A waveguide of width 4 with two bulges

x | 0 | 3 | 6 | 7 | 8 | 12 | 16 | 18 | 21 | 24 | 28 | 30 | 36
ceiling | 4 | 7 | 3 | 0 | 2 | 4 | 4 | 2 | 3 | 1 | −3 | −6 | −5
floor | 0 | 1 | 0 | −2 | −2 | −2 | −4 | −6 | −5 | −5 | −7 | −8 | −9

Two hard walls run straight between these heights, and level beyond them. Bound the eigenvalues λₙ of −∇² below the continuum.

Bounds are rounded outwards (lower ones down, upper ones up), and all levels with the potential V are rounded down. Gaps and percentages come from the printed numbers, and those over 300% keep two significant digits.

The continuum's edge is π²/16 = 0.6168503. A cross-section of width w costs at least V = π²/w², so the lowest level of −f″ + Vf is a lower bound. Trial states f(x) times the local transverse ground state instead see W = V + (π²(a² + ab + b²)/3 + (a − b)²/4)/w², where a and b are the floor's and ceiling's slopes. So every level of −f″ + Wf is an upper bound (Born–Huang).

x | w | a, b | Ww²
0 to 3 | 4 to 6 | 1/3, 1 | 40π²/27 + 1/9 = 14.73
3 to 6 | 6 to 3 | −1/3, −4/3 | 16π²/9 + 1/4 = 17.80
6 to 7 | 3 to 2 | −2, −3 | 22π²/3 + 1/4 = 72.63
7 to 8 | 2 to 4 | 0, 2 | 7π²/3 + 1 = 24.03
8 to 12 | 4 to 6 | 0, 1/2 | 13π²/12 + 1/16 = 10.75
12 to 16 | 6 to 8 | −1/2, 0 | 13π²/12 + 1/16 = 10.75
16 to 18 | 8 | −1, −1 | 2π² = 19.74
18 to 21 | 8 | 1/3, 1/3 | 10π²/9 = 10.97
21 to 24 | 8 to 6 | 0, −2/3 | 31π²/27 + 1/9 = 11.44
24 to 28 | 6 to 4 | −1/2, −1 | 19π²/12 + 1/16 = 15.69
28 to 30 | 4 to 2 | −1/2, −3/2 | 25π²/12 + 1/4 = 20.81
30 to 36 | 2 to 4 | −1/6, 1/6 | 109π²/108 + 1/36 = 9.989

At the energy edge − κ², the solution that decays on the left starts with f′/f = κ. By Sturm, a level lies lower exactly if f has a node or ends with f′/f < −κ. In unit steps, integrate with each step's least V at κ = 0.65, and with its largest W at κ = 0.59. The integration carries unrounded values.

to x | w there | least V | f′/f | largest W | f′/f
1 | 14/3 | 0.453 | 0.556 | 0.921 | 0.759
2 | 16/3 | 0.347 | 0.458 | 0.677 | 0.670
3 | 6 | 0.274 | 0.371 | 0.518 | 0.556
4 | 5 | 0.274 | 0.329 | 0.712 | 0.635
5 | 4 | 0.395 | 0.395 | 1.112 | 0.866
6 | 3 | 0.617 | 0.569 | 1.977 | 1.269
7 | 2 | 1.097 | 0.881 | 18.157 | 4.2
8 | 4 | 0.617 | 0.706 | 6.007 | 2.407
9 | 9/2 | 0.487 | 0.592 | 0.672 | 0.883
10 | 5 | 0.395 | 0.501 | 0.531 | 0.620
11 | 11/2 | 0.326 | 0.424 | 0.430 | 0.487
12 | 6 | 0.274 | 0.355 | 0.356 | 0.388
13 | 13/2 | 0.234 | 0.292 | 0.299 | 0.302
14 | 7 | 0.201 | 0.231 | 0.255 | 0.221
15 | 15/2 | 0.175 | 0.172 | 0.219 | 0.139
16 | 8 | 0.154 | 0.112 | 0.191 | 0.052
17 | 8 | 0.154 | 0.064 | 0.308 | 0.087
18 | 8 | 0.154 | 0.022 | 0.308 | 0.116
19 | 8 | 0.154 | −0.018 | 0.171 | 0.014
20 | 8 | 0.154 | −0.060 | 0.171 | −0.086
21 | 8 | 0.154 | −0.107 | 0.171 | −0.205
22 | 22/3 | 0.154 | −0.166 | 0.213 | −0.331
23 | 20/3 | 0.184 | −0.212 | 0.257 | −0.512
24 | 6 | 0.222 | −0.234 | 0.318 | −0.933
25 | 11/2 | 0.274 | −0.203 | 0.519 | −5.1
26 | 5 | 0.326 | −0.095 | 0.628 | node
27 | 9/2 | 0.395 | 0.102 | 0.775 | –
28 | 4 | 0.487 | 0.338 | 0.981 | –
29 | 3 | 0.617 | 0.547 | 2.312 | –
30 | 2 | 1.097 | 0.876 | 5.203 | –
31 | 7/3 | 1.813 | 1.236 | 2.497 | –
32 | 8/3 | 1.388 | 1.108 | 1.835 | –
33 | 3 | 1.097 | 0.972 | 1.405 | –
34 | 10/3 | 0.888 | 0.858 | 1.110 | –
35 | 11/3 | 0.734 | 0.761 | 0.899 | –
36 | 4 | 0.617 | 0.679 | 0.743 | –

The first ends above −0.65 with no node, so no level is below 0.1943. The second has a node, so λ₁ ≤ 0.2688. These and finer steps give these levels, where with V only the first is a bound:

step | levels with V | with W
1 | 0.1975, 0.3063, 0.4358, 0.4625, 0.5760 | 0.2649, 0.3837, 0.5707
1/4 | 0.2019, 0.3186, 0.4556, 0.5003, 0.6035 | 0.2581, 0.3680, 0.5492
1/32 | 0.2033, 0.3225, 0.4613, 0.5128, 0.61158 | 0.2563, 0.3638, 0.5436

Cutting off a lead 1.5 widths down with a Robin wall of coefficient κ leaves a tail that costs at least its threshold minus κ². So λₙ is at least the smaller of that and the cut region's n-th level, which finite elements bound by Lehmann–Goerisch. The same functions, with tails that decay at the rate κ, give upper bounds. Binding is the edge minus the upper bound.

n | κ | lower | upper | binding/edge | gap/binding
1 | 0.6193 | 0.233145 | 0.233147 | 62.2% | 0.00052%
2 | 0.5193 | 0.347067 | 0.347068 | 43.7% | 0.00037%
3 | 0.3337 | 0.505428 | 0.505430 | 18.1% | 0.0018%
4 | 0.05891 | 0.613366 | 0.613378 | 0.56% | 0.35%

Neumann cuts at x = 0 and 36 leave level 5 at or above 0.6695, so exactly four levels lie below the edge. Of the binding energies of the first four, in steps of 1/32, V gives 108%, 109%, 140% and 3000%, and W gives 94%, 94%, 66% and nothing. The stepped V also has one spurious level.